Quenched free energy of dimers bound cooperatively to a disordered chain

Dimers cover pairs of neighbouring sites of an infinite chain without overlapping. A step adds a site, with weight v if it is empty or u if a dimer starts there, times x if that dimer touches the one before. Steps are independently of type A with (u, v) = (1, 4) or B with (u, v) = (4, 1), equally likely, and x = 3 throughout. Bound γ = lim ⟨ln Z⟩/N = −βf per step.

Bounds are rounded outwards (lower ones down, upper ones up), as are the least and greatest ratios below. Gaps come from the printed numbers.

The state is the last site: empty, a dimer's start or its end. From the old state (row) to the new (column), the transfer matrices are A = [4 1 0; 0 0 1; 4 3 0] and B = [1 4 0; 0 0 1; 1 12 0].

By Jensen, averaging Z itself bounds γ from above: (1/2)A + (1/2)B = [5 5 0; 0 0 2; 5 15 0]/2 has the characteristic polynomial 2λ³ − 5λ² − 15λ + 25 and top eigenvalue (5 + √5)/2 ≈ 3.6180, so γ ≤ 1.2860. Multiplying each type's matrix by some c > 0 only adds ⟨ln c⟩ to γ, but can improve this annealed bound (Morita). Annealing shifts the types' frequencies to 0.534 and 0.466, and c = (8, 9) counters that. It gives [41 44 0; 0 0 17; 41 132 0]/2, with eigenvalue 30.6425, and subtracting (1/2) ln 8 + (1/2) ln 9 leaves γ ≤ 1.2841. Such weights on runs of 2, 3 and 4 steps give 1.2830, 1.28174 and 1.28163. From below, ln Z is convex in the entries' logarithms, so each entry may be replaced by its geometric mean: [2 2 0; 0 0 1; 2 6 0] has eigenvalue 3.10278, and γ ≥ 1.1322.

End the product of matrices with the column e = (3, 1, 4), which doesn't change γ. A step M after the k steps W multiplies Z by a weighted mean of the ratios of WMe's components to We's, whatever came earlier. So the mean logarithms of the least and greatest ratio bound γ.
k = 0: Ae = (13, 4, 15): 15/4 to 13/3; Be = (7, 4, 15): 7/3 to 4. So (1/2) ln(15/4) + (1/2) ln(7/3) ≤ γ ≤ (1/2) ln(13/3) + (1/2) ln 4, or 1.084 ≤ γ ≤ 1.427.
k = 1: AAe = (56, 15, 64): 15/4 to 56/13; ABe = (32, 15, 40): 32/13 to 15/4; BAe = (29, 15, 61): 15/4 to 29/7; BBe = (23, 15, 55): 23/7 to 15/4. So (1/2) ln(15/4) + (1/4) ln(32/13) + (1/4) ln(23/7) ≤ γ ≤ (1/4) ln(56/13) + (1/2) ln(15/4) + (1/4) ln(29/7), or 1.183 ≤ γ ≤ 1.382.
k = 2: AAAe = (239, 64, 269): 269/64 to 239/56; AABe = (143, 40, 173): 143/56 to 173/64; ABAe = (131, 61, 161): 161/40 to 131/32; ABBe = (107, 55, 137): 107/32 to 11/3; BAAe = (116, 64, 236): 236/61 to 64/15; BABe = (92, 40, 212): 8/3 to 212/61; BBAe = (89, 61, 209): 19/5 to 61/15; BBBe = (83, 55, 203): 83/23 to 203/55. So 1.240 ≤ γ ≤ 1.320.
k = 3: AAAAe = (1020, 269, 1148): 269/64 to 4.268; AAABe = (612, 173, 692): 612/239 to 173/64; AABAe = (585, 161, 707): 161/40 to 45/11; AABBe = (483, 137, 593): 483/143 to 593/173; ABAAe = (528, 236, 656): 236/61 to 656/161; ABABe = (408, 212, 488): 488/161 to 212/61; ABBAe = (417, 209, 539): 19/5 to 539/137; ABBBe = (387, 203, 497): 387/107 to 203/55; BAAAe = (495, 269, 1007): 269/64 to 495/116; BAABe = (303, 173, 623): 303/116 to 173/64; BABAe = (375, 161, 863): 161/40 to 375/92; BABBe = (327, 137, 767): 137/40 to 767/212; BBAAe = (372, 236, 884): 236/61 to 884/209; BBABe = (252, 212, 572): 52/19 to 212/61; BBBAe = (333, 209, 821): 19/5 to 821/203; BBBBe = (303, 203, 743): 303/83 to 203/55. The unrounded ratios give 1.254 ≤ γ ≤ 1.309.

Gaps are relative to the plain annealed bound's excess over the last row's midpoint, 0.0046.
k | sequences | γ ≥ | γ ≤ | gap | time
3 | 16 | 1.254 | 1.309 | 1196% | <0.01 s
4 | 32 | 1.264 | 1.298 | 739% | <0.01 s
5 | 64 | 1.270 | 1.293 | 500% | <0.01 s
6 | 128 | 1.273 | 1.289 | 348% | <0.01 s
7 | 256 | 1.2766 | 1.2864 | 213% | <0.01 s
8 | 512 | 1.2780 | 1.2846 | 143% | <0.01 s
10 | 2,048 | 1.2799 | 1.2828 | 63% | 0.01 s
12 | 8,192 | 1.2807 | 1.2821 | 30% | 0.04 s
14 | 32,768 | 1.28112 | 1.28169 | 12% | 0.1 s
16 | 131,072 | 1.28128 | 1.28153 | 5.4% | 0.6 s
18 | 524,288 | 1.28135 | 1.28147 | 2.6% | 2 s

The periodic chain AB = [4 16 1; 1 12 0; 4 16 3] grows at 1.3139 per step, above γ. Long pure stretches, with eigenvalues 4.2635 and 3.6737, give 1.3756, above γ.